A dilute two-dimensional Bose gas with a hard core and two repulsive steps

Spinless bosons fill the plane, with ħ = mass = 1 and a pair potential v(r) that is infinite for r < 0.5, 100 up to r = 0.6, 1 up to r = 1 and 0 beyond. We bound the ground-state energy per particle, e, in the thermodynamic limit, at the densities n = 0.00005, n = 2×10⁻¹², n = 2×10⁻¹⁴ and n = 2×10⁻⁶⁰.

Bounds on e are rounded outwards (lower ones down, upper ones up), and the gaps between them come from the printed numbers. Each k² is rounded down.

Solve ∇²f = vf outwards, with I₀(κr) and K₀(κr), κ = √v: κ = 10 gives f′/f = 12.27 at r = 0.6 and κ = 1 gives f′/f = 1.704 at r = 1. Matching ln(r/a) gives the scattering length a = exp(−1/1.704) = 0.5561. Energies marked * are in units of the dilute limit, 2πn/|ln na²|.

Dyson's lemma. If −∇²f + vf = k²f has f > 0 and f′ ≥ 0 up to R, then integrating along rays in the other particles' Voronoi cells gives H ≥ k²X/2, where X counts the particles with a neighbour within R. The others form a packing, so their share is at most 2/(√3 nR²) (Thue), and e ≥ k²(1 − share)/2.

From above, take such an f with f′(b) just above 0, scaled to 1 from b on. Its product over pairs has e = (n/2)∫g(v − ½∇²ln f) (Jackson–Feenberg). The bracket is nonnegative, and as f ≤ 1 the pair distribution obeys g ≤ f²/(1 − h)², with h = n∫(1 − f²). So e ≤ e₂/(1 − h)², where e₂ = (n/2)∫(f′² + vf²).

Quantity | n = 0.00005 | n = 2×10⁻¹² | n = 2×10⁻¹⁴ | n = 2×10⁻⁶⁰
na² | 0.0000155 | 6.18×10⁻¹³ | 6.18×10⁻¹⁵ | 6.18×10⁻⁶¹
R | 220 | 1.1×10⁶ | 1.1×10⁷ | 1.1×10³⁰
k² | 0.00000785 | 1.2×10⁻¹³ | 1.02×10⁻¹⁵ | 2.39×10⁻⁶²
packed share | 0.477 | 0.477 | 0.477 | 0.477
e* ≥ | 0.0723 | 0.0701 | 0.0694 | 0.0689
b | 60 | 300000 | 3×10⁶ | 3×10²⁹
h | 0.06307 | 0.02184 | 0.01858 | 0.00415
e₂* | 1.23983 | 1.08450 | 1.07181 | 1.0162
e* ≤ | 1.4124 | 1.1335 | 1.1128 | 1.0247

Cells (Lieb–Yngvason). In Neumann cells of side ℓ, keep a share η of the kinetic energy, with gap Δ = ηπ²/(2ℓ²), and turn the rest into UX, with U = (1 − η)k²/2. In the constant state |0⟩ of p particles, let q be the chance that a pair is within R, and q₀ ≤ 1 its value without walls. Then ⟨X⟩ ≥ x = p(q/q₀)(1 − (1 − q₀)^(p−1)), and counting pairs gives ⟨X²⟩/⟨X⟩ ≤ w = min(p, p(p − 1)q[2 + (p − 2)(4q₀ + (p − 3)q)]/x). Since X ≥ X|0⟩⟨0|X/⟨X⟩, the cell's energy Eₚ is at least the smaller root of E² − (Δ + Uw)E + ΔUx, and E₁ = 0. If Eₚ ≥ μp − c up to a p at which Eₚ ≥ μp, superadditivity extends that to all p, and e ≥ μ − c/(nℓ²). The tables show a few p, and their x, w and Eₚ* use unrounded inputs.

n = 0.00005: ℓ = 200, R = 64, k² = 0.000121 and η = 0.63 give Δ* = 2.74, U* = 0.789 and q = 0.2396. Take μ* = 0.2288.
p | 2 | 3 | 5
x | 0.4791 | 1.206 | 2.935
w | 2.000 | 3.000 | 5.000
Eₚ* | 0.2550 | 0.5756 | 1.146
Eₚ* − μ*p | −0.2026 | −0.1108 | 0.002
The worst of all p ≤ 5 is p = 1, so e* ≥ 0.2288 − 0.2288/2, which certifies 0.114.

n = 2×10⁻¹²: ℓ = 10⁶, R = 330000, k² = 1.46×10⁻¹² and η = 0.44 give Δ* = 4.86, U* = 0.915 and q = 0.2522. Take μ* = 0.3467.
p | 2 | 4 | 6
x | 0.5044 | 2.109 | 3.878
w | 2.000 | 4.000 | 6.000
Eₚ* | 0.3538 | 1.298 | 2.086
Eₚ* − μ*p | −0.3396 | −0.0888 | 0.0058
The worst of all p ≤ 6 is p = 1, so e* ≥ 0.3467 − 0.3467/2, which certifies 0.173.

n = 2×10⁻¹⁴: ℓ = 10⁷, R = 3.4×10⁶, k² = 1.16×10⁻¹⁴ and η = 0.4 give Δ* = 5.14, U* = 0.906 and q = 0.2650. Take μ* = 0.3619.
p | 2 | 4 | 6
x | 0.5301 | 2.165 | 3.920
w | 2.000 | 4.000 | 6.000
Eₚ* | 0.3753 | 1.362 | 2.172
Eₚ* − μ*p | −0.3485 | −0.0856 | 0.0006
The worst of all p ≤ 6 is p = 1, so e* ≥ 0.3619 − 0.3619/2, which certifies 0.180.

n = 2×10⁻⁶⁰: ℓ = 1.2×10³⁰, R = 2.9×10²⁹, k² = 3.51×10⁻⁶¹ and η = 0.29 give Δ* = 11.0, U* = 1.37 and q = 0.1475. Take μ* = 0.5207.
p | 2 | 3 | 6 | 9
x | 0.2951 | 0.8041 | 3.074 | 5.807
w | 2.000 | 3.000 | 6.000 | 9.000
Eₚ* | 0.3324 | 0.8512 | 2.828 | 4.696
Eₚ* − μ*p | −0.709 | −0.7109 | −0.2962 | 0.0097
The worst of all p ≤ 9 is p = 3, so e* ≥ 0.5207 − 0.7109/2.88, which certifies 0.273.

Result | n = 0.00005 | n = 2×10⁻¹² | n = 2×10⁻¹⁴ | n = 2×10⁻⁶⁰
e* ≥, cells reoptimized for Temple's Ux(Δ − Uw)/(Δ − Ux) | 0.0832 | 0.139 | 0.149 | 0.249
best gap/upper bound | 92% | 85% | 84% | 73%